Moment hierarchy for the transverse-field Ising ferromagnet on a six-coordinated trigonal net, J = (−1, −0.5), h = 3.5

Spins 1/2 with Pauli matrices X, Y, Z sit on an infinite six-coordinated trigonal net. Its 3D cell has six sites (A1 to A6), and A3(−1,−1,0) is A3 shifted by (−1,−1,0) cells. Each cell's 18 bonds form two symmetry classes:
class 1, J₁ = −1: A1–A3, A1–A3(−1,−1,0), A1–A4, A1–A4(0,−1,1), A2–A5, A2–A5(0,−1,1), A2–A6(1,0,0), A2–A6(0,0,1), A3–A4(1,0,0), A3–A4(0,0,1), A5–A6, A5–A6(1,1,0) (making separate nets)
class 2, J₂ = −0.5: A1–A2, A1–A6, A2–A3(0,−1,0), A3–A5, A4–A5, A4–A6(0,1,0) (making hexagons)
H = Σ J ZᵢZⱼ − h Σ Xᵢ counts each bond once, with h = 3.5. Bound the ground-state energy per site, e.

Bounds and proved ranges are rounded outwards (lower ends down, upper ends up). Gaps and percentages come from the printed numbers.

Let z₁, z₂ be the means of ⟨ZZ⟩ over each class and x that of ⟨X⟩ over the sites. Then e = −2z₁ − 0.5 z₂ − 3.5 x. A site's X term anticommutes with its half of its bonds, of norm 2.5. Their squares add, so e ≥ −√(3.5² + 2.5²) ≥ −4.3012.

Any state bounds e from above. These repeat a unit along the given cell vectors, perhaps with commuting or disjoint gates on top, so that interval arithmetic can evaluate them on the infinite lattice.
optimized unit | repeated by | e ≤
six unentangled spins | (1,0,0) (0,1,0) (0,0,1) | −3.725 + 10⁻⁶
six spins with 18 commuting gates exp(−iθSᶻSᶻ), one a bond, in local axes | (1,0,0) (0,1,0) (0,0,1) | −3.7588
two 12-site clusters | (2,1,−1) (1,1,1) (0,1,−1) | −3.7413
two 12-site clusters joined by three 4-site and four 3-site gates | (2,0,−2) (1,1,0) (0,1,−1) | −3.7526

The matrix ⟨P†Q⟩ over any list of operators is positive semidefinite in every state. A ground state averaged over symmetries keeps its energy, so entries can be equated under translations and 12 point operations, and many vanish or coincide by spin symmetries and time reversal. Optimizing over the remaining entries, or moments, is a semidefinite program, whose dual certificate is verified in interval arithmetic. The list is centred on A1, with 1 included, and reach is the sum of an operator's sites' distances from the centre, in bonds. For example, with A1, A3, A2, A4 as sites 0 to 3, the matrix's real part includes
P \ Q | Z₀ | Z₁ | Z₂ | Z₃ | iY₀
Z₀ | 1 | z₁ | z₂ | z₁ | x
Z₁ | z₁ | 1 | ⟨Z₁Z₂⟩ | ⟨Z₁Z₃⟩ | 0
Z₂ | z₂ | ⟨Z₁Z₂⟩ | 1 | ⟨Z₂Z₃⟩ | 0
Z₃ | z₁ | ⟨Z₁Z₃⟩ | ⟨Z₂Z₃⟩ | 1 | 0
iY₀ | x | 0 | 0 | 0 | 1

rung | operators added (how many) | moments | e ≥ | relative gap to −3.7588 | uncertified z₁, z₂, x | seconds
1 | X, Y, Z to reach 1 (21); H's own bond strings to reach 1 (6) | 46 | −3.9010 | 3.8% | 0.49, 0.46, 0.77 | <0.1
2 | X, Y, Z to reach 2 (84); H's own bond strings to reach 3 (36) | 499 | −3.8126 | 1.4% | 0.48, 0.46, 0.75 | 0.1
3 | other Pauli strings on bonds to reach 1 (48) | 967 | −3.7905 | 0.84% | 0.46, 0.44, 0.76 | 0.4
4 | X, Y, Z to reach 4 (516) | 4051 | −3.7739 | 0.40% | 0.47, 0.45, 0.75 | 18

Starting from rung 3's −3.7905, each group of operators is either dropped or extended by one shell, and the extensions' gains were used to choose rung 4:
operators | e ≥ if dropped | next reach (how many) | moments | e ≥ if extended
X, Y, Z | −3.8668 | 3 (237) | 2119 | −3.7771
H's own bond strings | −3.7905 | 5 (132) | 2111 | −3.7904
other Pauli strings on bonds | −3.8126 | not run | – | –
Dropping X, Y, Z costs most, 0.0763 or 241% of that rung's gap. Of the extensions that were run, that of X, Y, Z gains most, 0.0134 or 42% of that rung's gap.

Rung 4 raises the −4.3012 found by hand to −3.7739, with a separate certificate that isn't printed. So −3.7739 ≤ e ≤ −3.7588, which is 0.0338 to 0.0489 below the unentangled state's −3.725. Quantum Monte Carlo on 1296 sites at temperature 1/10 gives an uncertified −3.7627 ± 0.0010. Minimizing and maximizing a mean under rung 3 and e ≤ −3.7588 bounds it too.
symmetry-averaged mean | rung 4, uncertified | best trial state | proved range
z₁ | 0.468 | 0.472 | 0.284 to 0.615
z₂ | 0.447 | 0.453 | 0.234 to 0.608
x | 0.747 | 0.739 | 0.636 to 0.876
ZZ on A1–A5 (2 steps) | 0.437 | not run | 0.198 to 0.612
ZZ on A1–A2(−1,0,0) (2 steps) | 0.425 | not run | 0.197 to 0.604
ZZ on A1–A5(0,−1,0) (3 steps) | 0.416 | not run | 0.141 to 0.623
ZZ on A1–A5(−1,−1,1) (3 steps) | 0.418 | not run | not run
ZZ on A1–A5(−1,0,1) (4 steps) | 0.412 | not run | not run

At other values of h, rung 3 and a state with commuting gates, its repeating unit and angles chosen afresh for each row, give these bounds, beside the rung's uncertified means:
h | e ≥ | e ≤ | relative gap | z₁ | z₂ | x | ZZ on A1–A5
0.5 | −2.5251 | −2.5250 | 0.0040% | 0.99 | 0.99 | 0.10 | 0.99
1.5 | −2.7292 | −2.7261 | 0.11% | 0.91 | 0.90 | 0.31 | 0.90
2.5 | −3.1477 | −3.1336 | 0.45% | 0.73 | 0.72 | 0.53 | 0.72
4.5 | −4.6495 | −4.6208 | 0.62% | 0.18 | 0.14 | 0.94 | 0.12
5.5 | −5.6105 | −5.5999 | 0.19% | 0.11 | 0.07 | 0.97 | 0.04
7.5 | −7.5773 | −7.5740 | 0.044% | 0.07 | 0.04 | 0.99 | 0.02